Weighted Anderson clusters for a spin-(½, ½, 1) Heisenberg strip with three sites, two squares and one hexagon per cell

Each cell n ∈ ℤ has spins aₙ, bₙ and cₙ of lengths ½, ½ and 1 (ħ = 1), and

H = Σₙ [0.5 aₙ·bₙ + aₙ·cₙ + cₙ·aₙ₊₂ + aₙ·bₙ₊₁ + bₙ·aₙ₊₁].

Bound the ground-state energy per cell, e, by sharing each coupling among its copies in a finite cluster, equally and then optimally.

Gaps and percentage ranges come from the printed, rounded bounds, and the ranges are rounded outwards (lower ends down, upper ends up).

If the translates of K add up to H, then e is at least K's lowest level. All bounds are verified and rounded outwards. On the consecutive sites c₁, a₂, b₂, c₂, a₃, b₃ (written c₁…b₃), equal shares give

K = (1/4) (a₂·b₂ + a₃·b₃) + a₂·c₂ + c₁·a₃ + a₂·b₃ + b₂·a₃.

The sectors of K begin at −2.399 for total spin 0 (6 multiplets), −2.465 for 1 (13), −2.5673 for 2 (11), −0.550 for 3 (5) and 1.625 for 4 (1). So e ≥ −2.568.

On c₁…a₄, equal shares give

K = (1/4) (a₂·b₂ + a₃·b₃) + (1/2) (a₂·c₂ + a₃·c₃ + c₁·a₃ + c₂·a₄ + b₂·a₃ + b₃·a₄) + a₂·b₃.

The lowest sectors of K begin at −2.136 for total spin ½ (43 multiplets), −2.351 for 3/2 (59), −2.433 for 5/2 (46) and −1.594 for 7/2 (23). So e ≥ −2.433.

The lowest multiplet has ⟨a₂·b₂⟩ = −0.177 and ⟨a₃·b₃⟩ = −0.146; ⟨a₂·c₂⟩ = −0.651 and ⟨a₃·c₃⟩ = −0.697; ⟨c₁·a₃⟩ = −0.70 and ⟨c₂·a₄⟩ = −0.90; ⟨b₂·a₃⟩ = −0.344 and ⟨b₃·a₄⟩ = −0.333. To first order, moving part of a positive coupling to a copy with a higher mean raises the level, though the joint optimum need not follow this for every copy. Optimizing and rounding gives

K = 0.1 a₂·b₂ + 0.4 a₃·b₃ + 0.4 a₂·c₂ + 0.6 a₃·c₃ + c₁·a₃ + a₂·b₃ + 0.8 b₂·a₃ + 0.2 b₃·a₄.

The lowest sectors of K begin at −2.219 for total spin ½, −2.315 for 3/2, −2.3734 for 5/2 and −2.296 for 7/2. So e ≥ −2.374.

Matrix-product states of bond dimension χ give e ≤ −1.810 (χ = 2), −2.021 (χ = 4), −2.064 (χ = 8) and −2.066 (χ = 16 to 48). For 9 of the 15 clusters tried, picked by their results, the table has the lower bound with equal shares, that level's total spin, and the bound with optimized shares. A gap is the distance to −2.066 as a fraction of |e| ≈ 2.066.

cluster | spins | states | equal shares | total spin | gap | optimized | gap | time
c₁…b₃ | 6 | 144 | −2.568 | 2 | 24% | −2.568 | 24% | 0.02 s
c₁…c₃ | 7 | 432 | −2.398 | 3 | 16% | −2.393 | 16% | 0.04 s
b₁…c₃ | 8 | 864 | −2.341 | 7/2 | 13% | −2.335 | 13% | 0.09 s
a₁…c₃ | 9 | 1728 | −2.376 | 3 | 15% | −2.312 | 12% | 0.3 s
b₁…a₄ | 9 | 1728 | −2.386 | 3 | 15% | −2.329 | 13% | 0.3 s
c₁…b₄ | 9 | 1728 | −2.315 | 3 | 12% | −2.106 | 1.9% | 0.2 s
c₁…c₄ | 10 | 5184 | −2.220 | 4 | 7.5% | −2.106 | 1.9% | 0.9 s
b₁…c₄ | 11 | 10368 | −2.196 | 9/2 | 6.3% | −2.106 | 1.9% | 3 s
c₁…a₅ | 11 | 10368 | −2.267 | 7/2 | 9.7% | −2.105 | 1.9% | 3 s

So −2.105 ≤ e ≤ −2.066. The lower bound comes from the row c₁…a₅, whose shares are listed below. Optimized, c₁…b₄ already beats the −2.196 of eleven spins with equal shares. On c₁…b₄ optimizing gains 0.209. With the rest kept equal, reweighting aₙ·bₙ alone recovers under 0.1% of the unrounded gain; aₙ·cₙ, cₙ·aₙ₊₂, aₙ·bₙ₊₁ and bₙ·aₙ₊₁ alone, 80% (separate gains need not add up).

On c₁…a₅, the rounded shares below, listed from left to right, prove e ≥ −2.105. At the optimum, some state of the lowest level gives all copies of a term one mean. The means are uncertified.

term | copies' means at equal shares | new shares | common mean at the optimum | trial state
aₙ·bₙ | −0.23, −0.19, −0.19 | −0.02, 0.51, 0.01 | −0.249 | −0.234
aₙ·cₙ | −0.73, −0.62, −0.70 | 0, 0.98, 0.02 | −0.664 | −0.655
cₙ·aₙ₊₂ | −0.63, −0.69, −0.86 | 0.97, 0.02, 0.01 | −0.660 | −0.655
aₙ·bₙ₊₁ | −0.48, −0.38 | 0.02, 0.98 | −0.331 | −0.320
bₙ·aₙ₊₁ | −0.31, −0.31, −0.37 | 0.94, 0.05, 0.01 | −0.325 | −0.320

The classical energy is −1.625, so fluctuations deepen it by 27.1 to 29.6%. Linear spin-wave theory gives −2.0530, above [−2.105, −2.066].

With coupling J on aₙ·cₙ, cₙ·aₙ₊₂, aₙ·bₙ₊₁ and bₙ·aₙ₊₁, the cluster c₁…a₄ has these rounded best shares. The upper bounds use χ ≤ 16.

J | equal-share bound | shares of aₙ·bₙ | aₙ·cₙ | cₙ·aₙ₊₂ | bₙ·aₙ₊₁ | e ≥ | e ≤
0.25 | −0.723 | 0.1, 0.4 | 0.05, 0.2 | 0.25, 0 | 0.2, 0.05 | −0.695 | −0.641
0.5 | −1.270 | 0.1, 0.4 | 0.2, 0.3 | 0.5, 0 | 0.4, 0.1 | −1.236 | −1.100
1.5 | −3.614 | 0, 0.5 | 0.5, 1 | 1.5, 0 | 1.25, 0.25 | −3.531 | −3.043
2 | −4.798 | 0, 0.5 | 0.75, 1.25 | 2, 0 | 1.5, 0.5 | −4.682 | −4.024